Proving the ground-state spin of a dimer of edge-sharing t₂g ions with seven electrons as the hopping varies

The cluster has six orbitals and seven electrons, with model parameters in eV:
- ions A and B: orbitals xz, yz and xy at ε = 0, with xz and yz raised by 0.5; U = 2.5, J = 0.5
Each atom has Σ εᵢnᵢ + U Σ nᵢ↑nᵢ↓, plus Kanamori's (U − 5J/2)nᵢnⱼ − 2J Sᵢ·Sⱼ + J(c†ᵢ↑c†ᵢ↓cⱼ↓cⱼ↑ + h.c.) for each pair of its orbitals. The hopping −t Σσ (c†ᵢσ cⱼσ + h.c.) has t = 0.2 for A(xy)–B(xy); t = −0.2 for A(xz)–B(yz) and A(yz)–B(xz).

Let H(λ) be this Hamiltonian with every hopping multiplied by λ. E(S) is the finite model's lowest energy with seven electrons and total spin S. Which spin is lowest at each point of 0.4 ≤ λ ≤ 2.4?

Lower bounds are rounded down (after a tiny safety margin that can shift even round values), intervals where the spin is proved are rounded inwards, and those that contain a crossing outwards. Percentages come from the printed intervals.

Values on a grid prove nothing in between, but each E is a minimum of functions linear in λ, and so is concave. It therefore lies above the chord through any two lower bounds, between their points, and below the straight line ⟨H(λ)⟩ of any one trial state, whose slope is that state's hopping energy per unit λ. The lower bounds below come from verified Cholesky factorizations (the numbers of multiplets are 210 for S = 1/2, 84 for S = 3/2 and six for S = 5/2; 0.2 s in all), and the lines from the lowest state at each point, rounded upwards.

λ | E(1/2) ≥ | line above E(1/2) | E(3/2) ≥ | line above E(3/2) | E(5/2) ≥ | line above E(5/2)
0.4 | 13.4567 | 13.5167 − 0.1496λ | 13.4362 | 13.5105 − 0.1852λ | 13.4199 | 13.5001 − 0.1999λ
1 | 13.3295 | 13.6041 − 0.2745λ | 13.3022 | 13.5628 − 0.2605λ | 13.2999 | 13.5001 − 0.1999λ
1.5 | 13.1663 | 13.7328 − 0.3775λ | 13.1576 | 13.6322 − 0.3163λ | 13.1999 | 13.5001 − 0.1999λ
1.64 | 13.1115 | 13.7772 − 0.4058λ | 13.1123 | 13.6544 − 0.3304λ | 13.1719 | 13.5001 − 0.1999λ
1.8 | 13.0440 | 13.8319 − 0.4376λ | 13.0582 | 13.6808 − 0.3458λ | 13.1399 | 13.5001 − 0.1999λ
2.4 | 12.7471 | 14.0661 − 0.5495λ | 12.8352 | 13.7847 − 0.3955λ | 13.0199 | 13.5001 − 0.1999λ

The lines above E(1/2) from λ = 1.8 and 2.4 meet at λ ≈ 2.093, at a height of 12.9160. The nearest rival chord, under E(3/2), is at 12.9493 there and clears both ends too, so S = 1/2 on that whole interval. Between λ = 1 and 1.5, the chord under E(3/2) minus the line 13.5001 − 0.1999λ above E(5/2) goes from 0.0020 to −0.04265, which gives S = 5/2 from 1 up to 1.022. Between λ = 1.5 and 1, the chord under E(5/2) minus the line 13.6322 − 0.3163λ above E(3/2) goes from 0.04215 to −0.0160, which gives S = 3/2 from 1.5 down to 1.138. Between λ = 1.8 and 1.64, the chord under E(3/2) minus the line 13.8319 − 0.4376λ above E(1/2) goes from 0.01398 to −0.001936, which gives S = 1/2 from 1.8 down to 1.660. The points were chosen one at a time, each near the middle of a long stretch that was still open. Using every interval's chords and the lines from its two ends, they decide this much:

point added | proved | share of the range left open
0.4 and 2.4 | S = 5/2 on (0.4, 0.55); S = 1/2 on (2.05, 2.4) | 75%
1 | S = 5/2 on (0.4, 1.01); S = 3/2 on (1.04, 1.17); S = 1/2 on (2, 2.4) | 43%
1.5 | S = 5/2 on (0.4, 1.02); S = 3/2 on (1.04, 1.55); S = 1/2 on (1.95, 2.4) | 21%
1.8 | S = 5/2 on (0.4, 1.02); S = 3/2 on (1.04, 1.59); S = 1/2 on (1.67, 2.4) | 5.0%
1.64 | S = 5/2 on (0.4, 1.022); S = 3/2 on (1.04, 1.622); S = 1/2 on (1.633, 2.4) | 1.5%

The sextet and the quartet cross somewhere in 1.022 ≤ λ ≤ 1.040. At λ = 1 their lines' slopes are −0.1999 and −0.2605, so raising λ favours the quartet. The quartet and the doublet cross somewhere in 1.622 ≤ λ ≤ 1.633. At λ = 1.64 their lines' slopes are −0.3304 and −0.4058, so raising λ favours the doublet.